What an optimal T2′ certificate looks like

Example 1: [NC···H···F]⁻ with H 1.10 Å from C and 1.63 Å from F (singlet), in cc-pVDZ

The reacting complex [NC···H···F]⁻, with H 1.10 Å from C and 1.63 Å from F, in a straight line. Its nuclei are fixed at these points, in Å:
H 0 0 0.33
C 0 0 −0.77
N 0 0 −1.907
F 0 0 1.96
We keep 18 electrons in 44 localized RHF/cc-pVDZ orbitals, and freeze 6 core electrons. Filled in Hartree–Fock: 1 = σ(H–C), 2 = σ(C–N), 3 = πx(C–N), 4 = πy(C–N), 5 = sp(N), 6 = s(F), 7 = pz(F), 8 = px(F), 9 = py(F). Empty: 10 = σ*(H–C), 11 = σ*(C–N), 12 = πx*(C–N), 13 = πy*(C–N). Outer (empty, and beyond the valence shells): 14–17 = s, px, py, pz on H; 18–26 = s, px, py, pz, dxy, dyz, dz², dxz, dx²−y² on C; 27–35 = s, px, py, pz, dxy, dyz, dz², dxz, dx²−y² on N; 36–44 = s, px, py, pz, dxy, dyz, dz², dxz, dx²−y² on F.

H is the Hamiltonian in these orbitals, defined by its integrals rounded to doubles, and E₀ is its lowest singlet energy, in this finite basis and not the continuum. Energies are in millihartree, measured from the Hartree–Fock energy, rounded to −192.32661 hartree. Hartree–Fock means the solution that our iterations reach, which need not be the lowest. Bounds are proved, rounding errors included, and other numbers are only computed. The bounds are rounded outwards, and the windows between them come from the printed numbers. A solve can stop short of its optimum, usually by under 0.1 millihartree, so two solves of the same program can differ slightly.

A lower bound L comes from a semidefinite program that writes H − L as a sum of squares, plus terms that vanish at this electron number and spin. The P, Q and G conditions supply the squares O†O in which O is a sum of terms a_p a_q (P), of terms a†_p a†_q (Q), or of terms a†_p a_q and a constant (G). The T2′ condition supplies (C + u)†(C + u) + (C + v)(C + v)†, whose three-body parts cancel. Here C is a sum of cubic terms a†_p a_q a_r, and u and v are sums of single annihilators. We use the doublet part of T2′, in which C has spin ½ and is a sum of terms E_pq a_r, where E_pq = a†_p↑ a_q↑ + a†_p↓ a_q↓. The dual program minimizes the energy over one- and two-electron density matrices that give the vanishing terms a zero mean and no allowed square a negative one. No real state need have these relaxed density matrices. A square's mean is a quadratic form in its coefficients, so each condition says that this form's matrix has no negative eigenvalue. To write it, we normal-order the terms with respect to Hartree–Fock, and count distinct products of spin-orbital operators as orthonormal.

An upper bound comes from a trial state, for which we try two or more choices of orbitals and starting point, suggested by a rough solve with T2′, and keep the most promising. Apart from the bound, we compute the state's second-order perturbation correction, from a random sample of its terms if there are too many to sum. After the rough solve, each solve starts near the trial state's density matrices or from an earlier solution, so a relaxed value that hardly affects the lower bound can stay too close to the trial state's.

A selected-CI trial state of about 1 million determinants in localized orbitals gives E₀ ≤ −492.7, and second-order perturbation theory would lower its energy by 8.1. P, Q and G give E₀ ≥ −621.6, so the window between the bounds is 128.9 wide. Adding T2′ gives E₀ ≥ −504.8, a window of 12.1.

Where the energy is. The pair energy of two occupied orbitals is the mean of the terms of H that move an electron from each into the empty orbitals.
pair (a selection) | in the trial state | relaxed, with P, Q and G | relaxed, with T2′ too
1,1: σ(H–C), σ(H–C) | −25.5 | −34.7 | −26.5
1,3: σ(H–C), πx(C–N) | −12.5 | −17.0 | −13.3
2,2: σ(C–N), σ(C–N) | −12.2 | −21.6 | −12.7
2,3: σ(C–N), πx(C–N) | −22.3 | −30.2 | −23.3
3,4: πx(C–N), πy(C–N) | −41.4 | −47.8 | −42.6
4,4: πy(C–N), πy(C–N) | −24.9 | −30.3 | −25.6
5,5: sp(N), sp(N) | −22.5 | −31.6 | −23.3
6,6: s(F), s(F) | −8.2 | −16.4 | −8.4
6,7: s(F), pz(F) | −15.2 | −18.9 | −16.0
6,9: s(F), py(F) | −14.6 | −18.8 | −15.2
7,7: pz(F), pz(F) | −18.7 | −25.0 | −19.2
8,8: px(F), px(F) | −17.2 | −22.2 | −17.6

Where the slack is. The certificate isn't unique, since a conserved quantity such as N̂ times an annihilator can be moved between C and u and v. We move all of those out of C, which makes its coefficients traceless. A block's weight is the sum of its squared coefficients, its rank counts its orthogonal squares that weigh over 1 millihartree, and its slack is the mean of its squares in the trial state. The slacks add up to the window, apart from rounding. A spin multiplet of squares counts once in the rank, and in full in the weight. With T2′, the ranks can depend on how many squares our solver starts with, and need not be what the optimum requires. With P, Q and G alone:
block | rank | weight | slack
singlet P | 536 | 55000 | 22.48
triplet P | 433 | 140000 | 19.15
singlet Q | 23 | 2800 | 6.14
triplet Q | 5 | 1100 | 1.64
singlet G | 273 | 90000 | 56.12
triplet G | 172 | 42000 | 23.31
With T2′:
block | rank | weight | slack
singlet P | 167 | 12000 | 0.16
triplet P | 116 | 10000 | 0.02
singlet Q | 9 | 660 | 0.09
triplet Q | 0 | under 1 | 0.00
singlet G | 30 | 6900 | 1.58
triplet G | 17 | 560 | 0.01
T2′ | 58 | 130000 | 10.16

Dressed annihilators. The Hartree–Fock state is annihilated by a_s if s is empty and by a†_s if s is filled. So call a_s the leading term of s, in u if s is empty and in v if it is filled. Let Z be the Gram matrix of the T2′ squares' coefficients, shared equally between the two spins, and let W be its block on the leading terms. Column s of Z W⁻¹ defines a square τ_s with the coefficient 1 on the leading term of s and 0 on the other leading terms. With no repulsion, W could be f − μ on the empty orbitals and μ − f on the filled ones, for the Fock matrix f and a Fermi level μ. The table compares them, for the valence orbitals and one outer orbital of each type. It then gives, in thousandths, the trial state's mean of the leading term's square alone (n_s or 1 − n_s, for one spin), its mean of τ_s, and the mean of τ_s at the relaxed density matrices of P, Q and G, where a negative value is a violation. We start the solver with each W_ss near |f_ss − μ|. We stop it once the bound has settled, so a W_ss that hardly affects the bound can still be well off its optimal value.
orbital (a selection) | f_ss | W_ss | leading term alone | τ_s | τ_s, relaxed
1 σ(H–C) | −547 | 472 | 17.4 | 0.65 | −12.5
2 σ(C–N) | −1000 | 861 | 11.0 | 0.38 | −8.9
3 πx(C–N) | −304 | 293 | 37.4 | 0.81 | −16.1
4 πy(C–N) | −304 | 293 | 37.4 | 0.81 | −16.1
5 sp(N) | −442 | 368 | 16.9 | 0.60 | −8.3
6 s(F) | −1091 | 896 | 5.7 | 0.16 | −3.9
7 pz(F) | −204 | 128 | 13.8 | 1.53 | 11.3
8 px(F) | −198 | 70 | 10.7 | 0.57 | 12.2
9 py(F) | −198 | 69 | 10.7 | 0.56 | 12.2
10 σ*(H–C) | 908 | 455 | 11.7 | 0.50 | −7.1
11 σ*(C–N) | 1388 | 880 | 9.7 | 0.29 | −3.6
12 πx*(C–N) | 492 | 73 | 32.7 | 1.47 | 0.8
13 πy*(C–N) | 492 | 73 | 32.7 | 1.48 | 0.8
14 outer s(H) | 795 | 412 | 1.4 | 0.18 | 0.1
15 outer px(H) | 2000 | 1495 | 0.7 | 0.04 | −0.3
18 outer s(C) | 1134 | 701 | 1.8 | 0.16 | −0.3
19 outer px(C) | 860 | 459 | 2.0 | 0.18 | −0.5
22 outer dxy(C) | 1613 | 1163 | 1.8 | 0.07 | −0.9
27 outer s(N) | 2138 | 1624 | 2.9 | 0.08 | −0.2
28 outer px(N) | 1218 | 756 | 2.5 | 0.12 | −0.4
31 outer dxy(N) | 2303 | 1799 | 1.9 | 0.06 | −1.0
36 outer s(F) | 2502 | 1941 | 4.1 | 0.08 | −1.0
37 outer px(F) | 1846 | 1318 | 8.1 | 0.12 | −0.7
40 outer dxy(F) | 4434 | 3819 | 1.5 | 0.03 | −0.6

Off the diagonal:
orbitals (a selection) | f_st | W_st
2,5 (occupied) | −159 | 144
1,7 (occupied) | 67 | −60
1,2 (occupied) | −62 | 56
1,6 (occupied) | −50 | 44
23,32 (empty) | 542 | 507
27,33 (empty) | 482 | 452
17,24 (empty) | 429 | 407
17,42 (empty) | −427 | −397

Double excitations. If the state has the amplitude t on the excitation i↑ j↓ → a↑ b↓, then to first order τ_a needs the term −t E_bj a_i and τ_i the term t E_jb a_a, in order to vanish on it. First-order perturbation theory with the diagonal of f gives t = −(ai|bj)/Δ, where Δ = f_aa + f_bb − f_ii − f_jj. The trial state's counterpart is ⟨a†_a↑ a†_b↓ a_j↓ a_i↑⟩.
i,j → a,b (a selection) | (ai|bj) | Δ | first-order t | trial state | coefficient in τ_a | in τ_i
1,1 → 10,10: σ(H–C), σ(H–C) → σ*(H–C), σ*(H–C) | 138 | 2910 | −0.047 | −0.059 | 0.058 | −0.052
1,1 → 13,13: σ(H–C), σ(H–C) → πy*(C–N), πy*(C–N) | 44 | 2078 | −0.021 | −0.026 | 0.035 | −0.035
2,2 → 11,11: σ(C–N), σ(C–N) → σ*(C–N), σ*(C–N) | 149 | 4776 | −0.031 | −0.035 | 0.035 | −0.031
2,3 → 11,12: σ(C–N), πx(C–N) → σ*(C–N), πx*(C–N) | 113 | 3184 | −0.035 | −0.036 | 0.037 | −0.031
3,3 → 12,12: πx(C–N), πx(C–N) → πx*(C–N), πx*(C–N) | 148 | 1592 | −0.093 | −0.113 | 0.134 | −0.112
3,4 → 12,13: πx(C–N), πy(C–N) → πx*(C–N), πy*(C–N) | 119 | 1592 | −0.075 | −0.073 | 0.094 | −0.079
4,3 → 12,13: πy(C–N), πx(C–N) → πx*(C–N), πy*(C–N) | 15 | 1592 | −0.009 | −0.026 | 0.025 | −0.022
5,5 → 12,12: sp(N), sp(N) → πx*(C–N), πx*(C–N) | 52 | 1868 | −0.028 | −0.034 | 0.042 | −0.048
5,5 → 27,27: sp(N), sp(N) → outer s(N), outer s(N) | 80 | 5160 | −0.016 | −0.021 | 0.022 | −0.016
5,5 → 27,30: sp(N), sp(N) → outer s(N), outer pz(N) | −66 | 4266 | 0.015 | 0.022 | −0.023 | 0.013
5,5 → 30,30: sp(N), sp(N) → outer pz(N), outer pz(N) | 74 | 3372 | −0.022 | −0.030 | 0.031 | −0.023
6,6 → 36,36: s(F), s(F) → outer s(F), outer s(F) | 123 | 7186 | −0.017 | −0.019 | 0.016 | −0.013
6,7 → 36,39: s(F), pz(F) → outer s(F), outer pz(F) | 127 | 5849 | −0.022 | −0.023 | 0.022 | −0.017
6,9 → 36,38: s(F), py(F) → outer s(F), outer py(F) | 136 | 5637 | −0.024 | −0.025 | 0.024 | −0.018
7,7 → 10,10: pz(F), pz(F) → σ*(H–C), σ*(H–C) | 50 | 2224 | −0.022 | −0.030 | 0.032 | −0.049
7,7 → 10,39: pz(F), pz(F) → σ*(H–C), outer pz(F) | −59 | 3368 | 0.018 | 0.021 | −0.020 | 0.021
7,7 → 39,39: pz(F), pz(F) → outer pz(F), outer pz(F) | 161 | 4512 | −0.036 | −0.038 | 0.040 | −0.017
8,9 → 37,38: px(F), py(F) → outer px(F), outer py(F) | 145 | 4088 | −0.035 | −0.034 | 0.036 | −0.016
9,7 → 38,39: py(F), pz(F) → outer py(F), outer pz(F) | 135 | 4300 | −0.031 | −0.030 | 0.032 | −0.012
9,9 → 38,38: py(F), py(F) → outer py(F), outer py(F) | 185 | 4088 | −0.045 | −0.049 | 0.049 | −0.023

Other terms. These are the largest coefficients of E_pq a_r in some of the τ_s. Before each we give the integral (sr|pq), to which its product with a†_s contributes.

τ_1, led by σ(H–C):
p,q,r | (sr|pq) | coefficient
16,16,1: outer py(H), outer py(H), σ(H–C) | 603 | −0.13
15,15,1: outer px(H), outer px(H), σ(H–C) | 603 | −0.13
17,17,1: outer pz(H), outer pz(H), σ(H–C) | 622 | −0.13
10,10,1: σ*(H–C), σ*(H–C), σ(H–C) | 634 | −0.12
16,16,10: outer py(H), outer py(H), σ*(H–C) | 118 | −0.10
15,15,10: outer px(H), outer px(H), σ*(H–C) | 118 | −0.10
17,17,10: outer pz(H), outer pz(H), σ*(H–C) | 90 | −0.10
18,10,10: outer s(C), σ*(H–C), σ*(H–C) | −52 | 0.08

τ_3, led by πx(C–N):
p,q,r | (sr|pq) | coefficient
35,35,12: outer dx²−y²(N), outer dx²−y²(N), πx*(C–N) | −148 | 0.13
31,31,12: outer dxy(N), outer dxy(N), πx*(C–N) | −148 | 0.13
28,28,12: outer px(N), outer px(N), πx*(C–N) | −117 | 0.12
3,12,12: πx(C–N), πx*(C–N), πx*(C–N) | 148 | −0.11
5,5,12: sp(N), sp(N), πx*(C–N) | −166 | 0.11
19,12,19: outer px(C), πx*(C–N), outer px(C) | 45 | −0.10
34,34,12: outer dxz(N), outer dxz(N), πx*(C–N) | −140 | 0.10
28,12,28: outer px(N), πx*(C–N), outer px(N) | −55 | 0.10

τ_7, led by pz(F):
p,q,r | (sr|pq) | coefficient
42,42,7: outer dz²(F), outer dz²(F), pz(F) | 864 | −0.51
40,40,7: outer dxy(F), outer dxy(F), pz(F) | 773 | −0.50
44,44,7: outer dx²−y²(F), outer dx²−y²(F), pz(F) | 773 | −0.50
43,43,7: outer dxz(F), outer dxz(F), pz(F) | 841 | −0.49
41,41,7: outer dyz(F), outer dyz(F), pz(F) | 841 | −0.49
6,6,7: s(F), s(F), pz(F) | 815 | −0.49
36,36,7: outer s(F), outer s(F), pz(F) | 695 | −0.48
37,37,7: outer px(F), outer px(F), pz(F) | 667 | −0.48

τ_8, led by px(F):
p,q,r | (sr|pq) | coefficient
37,37,8: outer px(F), outer px(F), px(F) | 747 | −0.37
8,8,8: px(F), px(F), px(F) | 858 | −0.36
40,40,8: outer dxy(F), outer dxy(F), px(F) | 865 | −0.32
44,44,8: outer dx²−y²(F), outer dx²−y²(F), px(F) | 865 | −0.32
38,38,8: outer py(F), outer py(F), px(F) | 684 | −0.28
6,6,8: s(F), s(F), px(F) | 838 | −0.28
36,36,8: outer s(F), outer s(F), px(F) | 716 | −0.27
43,43,8: outer dxz(F), outer dxz(F), px(F) | 865 | −0.27

How the squares rebuild H. The term a†_s↑ a†_p↓ a_q↓ a_r↑ has the coefficient (sr|pq) in H. The T2′ squares supply it through products of a cubic term with a single operator from u or v, which can carry any of the four indices, and through products of two cubic terms. Up to rounding, the parts in each row add up to the integral.
integral (a selection) | value | single s | single r | single p | single q | two cubic terms | P | Q and G
(6,7|6,7) | 163 | 38 | 3 | 38 | 3 | 7 | 0 | 73
(6,7|36,39) | 117 | 47 | 3 | 7 | 32 | 24 | 0 | 3
(6,7|42,7) | 141 | 6 | 2 | 118 | 3 | 2 | 0 | 11
(6,9|6,9) | 169 | 35 | 4 | 35 | 4 | 4 | 0 | 86
(6,9|36,38) | 122 | 41 | 7 | 10 | 38 | 24 | 0 | 2
(6,9|44,9) | −129 | −1 | −1 | −112 | −2 | −3 | 0 | −10
(7,39|7,39) | 161 | 2 | 59 | 2 | 59 | 5 | 2 | 30
(9,38|9,38) | 185 | 2 | 65 | 2 | 65 | 13 | 1 | 37
(10,17|10,17) | 105 | 1 | 13 | 1 | 13 | −2 | 77 | 2
(36,37|36,37) | 104 | 3 | 29 | 3 | 29 | 29 | 9 | 2

Example 2: [NC···H···BeH]⁺ with H1 1.29 Å from C and 1.51 Å from Be (singlet), in 6-31G*

The definitions and methods carry over from above, with every symbol now referring to this example.

The reacting complex [NC···H···BeH]⁺, with H1 1.29 Å from C and 1.51 Å from Be, in a straight line. Its nuclei are fixed at these points, in Å:
H1 0 0 0.837
C 0 0 −0.453
N 0 0 −1.591
Be 0 0 2.347
H5 0 0 3.626
We keep 12 electrons in 43 localized RHF/6-31G* orbitals, and freeze 6 core electrons. Filled in Hartree–Fock: 1 = σ(H1–C), 2 = σ(C–N), 3 = πx(C–N), 4 = πy(C–N), 5 = sp(N), 6 = σ(Be–H5). Empty: 7 = σ*(H1–C), 8 = σ*(C–N), 9 = πx*(C–N), 10 = πy*(C–N), 11 = px(Be), 12 = py(Be), 13 = sp(Be), 14 = σ*(Be–H5). Outer (empty, and beyond the valence shells): 15 = s on H1; 16–24 = s, px, py, pz, dxy, dyz, dz², dxz, dx²−y² on C; 25–33 = s, px, py, pz, dxy, dyz, dz², dxz, dx²−y² on N; 34–42 = s, px, py, pz, dxy, dyz, dz², dxz, dx²−y² on Be; 43 = s on H5.

Energies are in millihartree, measured from the Hartree–Fock energy, rounded to −107.64650 hartree.

A selected-CI trial state of about 500,000 determinants in localized orbitals gives E₀ ≤ −344.0, and second-order perturbation theory would lower its energy by 4.2. P, Q and G give E₀ ≥ −430.5, so the window between the bounds is 86.5 wide. Adding T2′ gives E₀ ≥ −352.9, a window of 8.9.

Where the energy is.
pair (a selection) | in the trial state | relaxed, with P, Q and G | relaxed, with T2′ too
1,1: σ(H1–C), σ(H1–C) | −28.5 | −35.7 | −29.1
1,2: σ(H1–C), σ(C–N) | −3.5 | −5.0 | −3.8
1,4: σ(H1–C), πy(C–N) | −11.2 | −14.5 | −11.8
2,2: σ(C–N), σ(C–N) | −13.7 | −23.3 | −14.3
2,4: σ(C–N), πy(C–N) | −25.4 | −32.9 | −26.2
2,5: σ(C–N), sp(N) | −8.1 | −9.1 | −8.5
3,3: πx(C–N), πx(C–N) | −27.7 | −33.0 | −28.2
3,4: πx(C–N), πy(C–N) | −43.9 | −48.6 | −44.7
4,5: πy(C–N), sp(N) | −21.5 | −24.6 | −22.5
5,5: sp(N), sp(N) | −24.5 | −33.9 | −25.0
6,6: σ(Be–H5), σ(Be–H5) | −25.3 | −27.1 | −26.2

Where the slack is. With P, Q and G alone:
block | rank | weight | slack
singlet P | 680 | 73000 | 14.65
triplet P | 576 | 150000 | 12.95
singlet Q | 14 | 1100 | 4.26
triplet Q | 2 | 120 | 0.86
singlet G | 203 | 60000 | 38.06
triplet G | 131 | 30000 | 15.67
With T2′:
block | rank | weight | slack
singlet P | 302 | 20000 | 0.20
triplet P | 270 | 23000 | 0.03
singlet Q | 1 | 140 | 0.12
triplet Q | 0 | under 1 | 0.00
singlet G | 35 | 4200 | 0.87
triplet G | 36 | 810 | 0.01
T2′ | 59 | 98000 | 7.63

Dressed annihilators. Here W is nearly singular, so in forming the τ_s we don't count the leading term of 13.
orbital (a selection) | f_ss | W_ss | leading term alone | τ_s | τ_s, relaxed
1 σ(H1–C) | −1033 | 349 | 28.2 | 0.81 | −17.1
2 σ(C–N) | −1417 | 620 | 14.5 | 0.66 | −10.2
3 πx(C–N) | −729 | 84 | 44.4 | 1.42 | −2.1
4 πy(C–N) | −729 | 84 | 44.4 | 1.43 | −2.2
5 sp(N) | −856 | 127 | 29.7 | 2.67 | −6.3
6 σ(Be–H5) | −741 | 88 | 19.9 | 1.12 | −3.2
7 σ*(H1–C) | 207 | 385 | 28.3 | 0.40 | −4.7
8 σ*(C–N) | 929 | 1040 | 10.8 | 0.22 | −3.8
9 πx*(C–N) | 52 | 265 | 39.4 | 0.75 | −13.3
10 πy*(C–N) | 52 | 265 | 39.4 | 0.76 | −13.3
11 px(Be) | −175 | 127 | 2.5 | 0.15 | 0.3
12 py(Be) | −175 | 125 | 2.5 | 0.15 | 0.3
13 sp(Be) | −41 | 225 | 11.6 | – | –
14 σ*(Be–H5) | 362 | 510 | 8.5 | 0.12 | −0.6
15 outer s(H1) | 989 | 1163 | 0.4 | 0.03 | 0.0
16 outer s(C) | 709 | 916 | 1.3 | 0.10 | −0.5
17 outer px(C) | 530 | 737 | 2.4 | 0.12 | −0.4
20 outer dxy(C) | 1734 | 1871 | 1.4 | 0.05 | −0.6
25 outer s(N) | 1678 | 1777 | 2.8 | 0.08 | −0.3
26 outer px(N) | 799 | 946 | 2.1 | 0.09 | −0.5
29 outer dxy(N) | 1838 | 1953 | 1.9 | 0.06 | −0.9
34 outer s(Be) | 206 | 455 | 0.9 | 0.08 | 0.0
35 outer px(Be) | 180 | 458 | 0.2 | 0.03 | 0.1
38 outer dxy(Be) | 738 | 993 | 0.0 | 0.01 | 0.0

Off the diagonal:
orbitals (a selection) | f_st | W_st
2,5 (occupied) | −180 | 149
1,2 (occupied) | −68 | 48
1,5 (occupied) | 24 | −19
21,30 (empty) | 547 | 513
25,31 (empty) | 511 | 475
28,31 (empty) | 385 | 322
14,43 (empty) | 378 | 261

Double excitations.
i,j → a,b (a selection) | (ai|bj) | Δ | first-order t | trial state | coefficient in τ_a | in τ_i
1,1 → 7,7: σ(H1–C), σ(H1–C) → σ*(H1–C), σ*(H1–C) | 172 | 2480 | −0.069 | −0.108 | 0.078 | −0.110
1,1 → 7,13: σ(H1–C), σ(H1–C) → σ*(H1–C), sp(Be) | 7 | 2232 | −0.003 | −0.029 | −0.012 | −0.037
1,1 → 13,13: σ(H1–C), σ(H1–C) → sp(Be), sp(Be) | 59 | 1984 | −0.030 | −0.043 | – | −0.041
2,2 → 8,8: σ(C–N), σ(C–N) → σ*(C–N), σ*(C–N) | 150 | 4692 | −0.032 | −0.036 | 0.033 | −0.034
2,4 → 8,10: σ(C–N), πy(C–N) → σ*(C–N), πy*(C–N) | 117 | 3127 | −0.037 | −0.038 | 0.036 | −0.038
3,3 → 9,9: πx(C–N), πx(C–N) → πx*(C–N), πx*(C–N) | 157 | 1562 | −0.101 | −0.122 | 0.126 | −0.116
3,4 → 9,10: πx(C–N), πy(C–N) → πx*(C–N), πy*(C–N) | 126 | 1562 | −0.081 | −0.077 | 0.087 | −0.080
4,1 → 7,10: πy(C–N), σ(H1–C) → σ*(H1–C), πy*(C–N) | −17 | 2021 | 0.008 | 0.022 | −0.011 | 0.016
4,3 → 9,10: πy(C–N), πx(C–N) → πx*(C–N), πy*(C–N) | 15 | 1562 | −0.010 | −0.031 | 0.027 | −0.024
5,4 → 7,10: sp(N), πy(C–N) → σ*(H1–C), πy*(C–N) | 26 | 1844 | −0.014 | −0.030 | 0.015 | −0.034
5,5 → 9,9: sp(N), sp(N) → πx*(C–N), πx*(C–N) | 65 | 1816 | −0.036 | −0.046 | 0.050 | −0.064
5,5 → 25,25: sp(N), sp(N) → outer s(N), outer s(N) | 84 | 5068 | −0.017 | −0.021 | 0.023 | −0.005
5,5 → 28,28: sp(N), sp(N) → outer pz(N), outer pz(N) | 61 | 3434 | −0.018 | −0.023 | 0.025 | −0.005
6,6 → 11,11: σ(Be–H5), σ(Be–H5) → px(Be), px(Be) | 36 | 1132 | −0.032 | −0.038 | 0.043 | −0.041
6,6 → 13,13: σ(Be–H5), σ(Be–H5) → sp(Be), sp(Be) | 15 | 1400 | −0.011 | −0.024 | – | −0.038
6,6 → 13,14: σ(Be–H5), σ(Be–H5) → sp(Be), σ*(Be–H5) | 18 | 1803 | −0.010 | −0.033 | – | −0.046
6,6 → 14,14: σ(Be–H5), σ(Be–H5) → σ*(Be–H5), σ*(Be–H5) | 127 | 2206 | −0.058 | −0.082 | 0.078 | −0.079

Other terms.

τ_6, led by σ(Be–H5):
p,q,r | (sr|pq) | coefficient
6,6,6: σ(Be–H5), σ(Be–H5), σ(Be–H5) | 562 | −0.55
12,6,39: py(Be), σ(Be–H5), outer dyz(Be) | 33 | −0.34
11,6,41: px(Be), σ(Be–H5), outer dxz(Be) | 33 | −0.34
11,11,6: px(Be), px(Be), σ(Be–H5) | 340 | −0.31
12,12,6: py(Be), py(Be), σ(Be–H5) | 340 | −0.31
14,14,6: σ*(Be–H5), σ*(Be–H5), σ(Be–H5) | 536 | −0.30
34,14,6: outer s(Be), σ*(Be–H5), σ(Be–H5) | −59 | 0.28
35,35,6: outer px(Be), outer px(Be), σ(Be–H5) | 307 | −0.27

τ_7, led by σ*(H1–C):
p,q,r | (sr|pq) | coefficient
1,1,1: σ(H1–C), σ(H1–C), σ(H1–C) | 37 | 0.11
1,1,7: σ(H1–C), σ(H1–C), σ*(H1–C) | 636 | 0.08
7,1,1: σ*(H1–C), σ(H1–C), σ(H1–C) | 172 | 0.08
19,7,13: outer pz(C), σ*(H1–C), sp(Be) | 24 | 0.08
6,6,13: σ(Be–H5), σ(Be–H5), sp(Be) | −9 | −0.07
38,38,13: outer dxy(Be), outer dxy(Be), sp(Be) | −12 | −0.06
1,1,13: σ(H1–C), σ(H1–C), sp(Be) | −21 | 0.06
14,14,13: σ*(Be–H5), σ*(Be–H5), sp(Be) | −8 | −0.06

How the squares rebuild H.
integral (a selection) | value | single s | single r | single p | single q | two cubic terms | P | Q and G
(1,7|1,7) | 172 | 39 | 30 | 39 | 30 | 11 | 15 | 10
(2,3|2,3) | 88 | 29 | 3 | 29 | 3 | 7 | 1 | 15
(2,3|2,32) | 52 | 9 | 0 | 10 | 26 | 2 | 1 | 4
(2,4|8,21) | −45 | −20 | −2 | −2 | −14 | −4 | 0 | −2
(2,4|16,18) | 45 | 17 | 5 | 2 | 4 | 11 | 1 | 5
(3,5|3,5) | 38 | 1 | 6 | 1 | 6 | −5 | 2 | 28
(3,5|9,5) | −46 | −1 | −10 | −15 | −9 | −1 | −1 | −9
(3,9|3,9) | 157 | 11 | 36 | 11 | 36 | 38 | 4 | 21
(4,10|27,10) | −72 | −5 | −3 | −17 | 8 | −39 | 1 | −17
(6,14|43,14) | −83 | −8 | −26 | −3 | −29 | 10 | −28 | 0
(14,43|14,43) | 96 | 9 | 44 | 9 | 44 | −12 | 6 | −2
(16,17|16,17) | 77 | 3 | 2 | 3 | 2 | 12 | 52 | 5